Concavity between exact solutions for a linear rotor in an axial field

(a) A linear rotor has H = L² + V with V = −(7/4) cos θ − (1/4) cos²θ, in units of its rotational constant. E₀ is its lowest energy. Enclose E₀ using nearby potentials whose lowest states are known in closed form.
(b) As in (a), with V = −(7/2) cos θ − cos²θ.
(c) As in (a), with V = −(21/4) cos θ − (9/4) cos²θ.

Bounds, including those on roots, are rounded outwards (lower ones down, upper ones up). Gaps and percentages come from the rounded numbers as printed.

(a) The ground state has no node, so work among functions of θ alone. Here ∇²ψ = ψ″ + ψ′ cot θ, with weight sin θ. With c = cos θ ∈ [−1, 1], V = −c²/4 − 7c/4.

Let λ be the coefficient of c in V, here −7/4. The lowest level E(λ) is a minimum of linear functions, so it is concave. With φ = e^(c/2),
  Hφ = [(λ + 1)c − 1/4]φ
  H(cφ) = [(λ + 2)c² + 7c/4 − 1]φ
  H(c²φ) = [(λ + 3)c³ + 23c²/4 − 2c − 2]φ
At λ = −N − 1, H keeps polynomials of degree N in c, times φ. The N + 1 eigenfunctions so found have at most N nodes in 0 < θ < π, so they are the lowest.

N = 0, λ = −1: E = −1/4.

N = 1, λ = −2: the matrix [[−1/4, −1], [−1, 7/4]] has the characteristic polynomial E² − 3E/2 − 23/16, with lowest root 3/4 − √2, between −0.6643 and −0.6642.

N = 2, λ = −3: the matrix [[−1/4, −1, −2], [−2, 7/4, −2], [0, −1, 23/4]] has the characteristic polynomial E³ − 29E²/4 + 67E/16 + 1121/64, with lowest root between −1.2124 and −1.2123.

The chord from N = 0 to 1 lies under the curve, so E₀ ≥ (1/4)(−0.25) + (3/4)(−0.6643) ≥ −0.5608. The chord from N = 2 to 1, continued, lies over it: E₀ ≤ (5/4)(−0.6642) − (1/4)(−1.2124) ≤ −0.5271.

A trial state does better. Take ψ = 1 + 5c/6 + c²/4, so that ψ′ = (−c/2 − 5/6) sin θ. Averaging over the normalized measure, ⟨cⁿ⁺²⟩/⟨cⁿ⟩ = (n + 1)/(n + 3) and odd moments vanish, so ⟨c²⟩ = 1/3, ⟨c⁴⟩ = 1/5 and ⟨c⁶⟩ = 1/7. Then
  norm = ⟨c⁴/16 + 5c³/12 + 43c²/36 + 5c/3 + 1⟩ = 1/80 + 43/108 + 1 = 3047/2160
  kinetic = ⟨−c⁴/4 − 5c³/6 − 4c²/9 + 5c/6 + 25/36⟩ = −1/20 − 4/27 + 25/36 = 67/135
  potential = ⟨−c⁶/64 − 41c⁵/192 − 37c⁴/36 − 361c³/144 − 19c²/6 − 7c/4⟩ = −1/448 − 37/180 − 19/18 = −25469/20160
and E₀ ≤ (67/135 − 25469/20160)/(3047/2160) < −0.5437.

So −0.5608 ≤ E₀ ≤ −0.5437, a gap of 1.2% of the zero-point energy (1.46). Numerically (uncertified) E₀ ≈ −0.54461. On the same scale the lower bound misses it by 1.1%, and the upper bounds −0.5271 and −0.5437 by 1.2% and 0.062%.

(b) With c = cos θ ∈ [−1, 1], V = −c² − 7c/2.

Let λ be the coefficient of c in V, here −7/2. With φ = e^c,
  Hφ = [(λ + 2)c − 1]φ
  H(cφ) = [(λ + 4)c² + c − 2]φ
  H(c²φ) = [(λ + 6)c³ + 5c² − 4c − 2]φ
At λ = −2N − 2, H keeps polynomials of degree N in c, times φ.

N = 0, λ = −2: E = −1.

N = 1, λ = −4: the matrix [[−1, −2], [−2, 1]] has the characteristic polynomial E² − 5, with lowest root −√5, between −2.2361 and −2.236.

N = 2, λ = −6: the matrix [[−1, −2, −2], [−4, 1, −4], [0, −2, 5]] has the characteristic polynomial E³ − 5E² − 17E + 53, with lowest root between −3.6469 and −3.6468.

The chord from N = 0 to 1 lies under the curve, so E₀ ≥ (1/4)(−1) + (3/4)(−2.2361) ≥ −1.9271. The chord from N = 2 to 1, continued, lies over it: E₀ ≤ (5/4)(−2.236) − (1/4)(−3.6469) ≤ −1.8832.

A trial state does better. Take ψ = 1 + 5c/3 + c², so that ψ′ = (−2c − 5/3) sin θ. Averaging over the normalized measure, ⟨cⁿ⁺²⟩/⟨cⁿ⟩ = (n + 1)/(n + 3) and odd moments vanish, so ⟨c²⟩ = 1/3, ⟨c⁴⟩ = 1/5 and ⟨c⁶⟩ = 1/7. Then
  norm = ⟨c⁴ + 10c³/3 + 43c²/9 + 10c/3 + 1⟩ = 1/5 + 43/27 + 1 = 377/135
  kinetic = ⟨−4c⁴ − 20c³/3 + 11c²/9 + 20c/3 + 25/9⟩ = −4/5 + 11/27 + 25/9 = 322/135
  potential = ⟨−c⁶ − 41c⁵/6 − 148c⁴/9 − 361c³/18 − 38c²/3 − 7c/2⟩ = −1/7 − 148/45 − 38/9 = −2411/315
and E₀ ≤ (322/135 − 2411/315)/(377/135) = −383/203 < −1.8866.

So −1.9271 ≤ E₀ ≤ −1.8866, a gap of 1.6% of the zero-point energy (2.60). Numerically (uncertified) E₀ ≈ −1.90448. On the same scale the lower bound misses it by 0.87%, and the upper bounds −1.8832 and −1.8866 by 0.82% and 0.69%.

(c) With c = cos θ ∈ [−1, 1], V = −9c²/4 − 21c/4.

Let λ be the coefficient of c in V, here −21/4. With φ = e^(3c/2),
  Hφ = [(λ + 3)c − 9/4]φ
  H(cφ) = [(λ + 6)c² − c/4 − 3]φ
  H(c²φ) = [(λ + 9)c³ + 15c²/4 − 6c − 2]φ
At λ = −3N − 3, H keeps polynomials of degree N in c, times φ.

N = 0, λ = −3: E = −9/4.

N = 1, λ = −6: the matrix [[−9/4, −3], [−3, −1/4]] has the characteristic polynomial E² + 5E/2 − 135/16, with lowest root −5/4 − √10, between −4.4123 and −4.4122.

N = 2, λ = −9: the matrix [[−9/4, −3, −2], [−6, −1/4, −6], [0, −3, 15/4]] has the characteristic polynomial E³ − 5E²/4 − 717E/16 + 3897/64, with lowest root between −6.7397 and −6.7396.

The chord from N = 0 to 1 lies under the curve, so E₀ ≥ (1/4)(−2.25) + (3/4)(−4.4123) ≥ −3.8718. The chord from N = 2 to 1, continued, lies over it: E₀ ≤ (5/4)(−4.4122) − (1/4)(−6.7397) ≤ −3.8303.

A rough trial state does no better. Take ψ = 1 + 3c + 2c², so that ψ′ = (−4c − 3) sin θ. Averaging over the normalized measure, ⟨cⁿ⁺²⟩/⟨cⁿ⟩ = (n + 1)/(n + 3) and odd moments vanish, so ⟨c²⟩ = 1/3, ⟨c⁴⟩ = 1/5 and ⟨c⁶⟩ = 1/7. Then
  norm = ⟨4c⁴ + 12c³ + 13c² + 6c + 1⟩ = 4/5 + 13/3 + 1 = 92/15
  kinetic = ⟨−16c⁴ − 24c³ + 7c² + 24c + 9⟩ = −16/5 + 7/3 + 9 = 122/15
  potential = ⟨−9c⁶ − 48c⁵ − 369c⁴/4 − 327c³/4 − 135c²/4 − 21c/4⟩ = −9/7 − 369/20 − 45/4 = −2169/70
and E₀ ≤ (122/15 − 2169/70)/(92/15) = −4799/1288 < −3.7259.

So −3.8718 ≤ E₀ ≤ −3.8303, a gap of 1.1% of the zero-point energy (3.65). Numerically (uncertified) E₀ ≈ −3.85095. On the same scale the lower bound misses it by 0.57%, and the upper bounds −3.8303 and −3.7259 by 0.57% and 3.4%.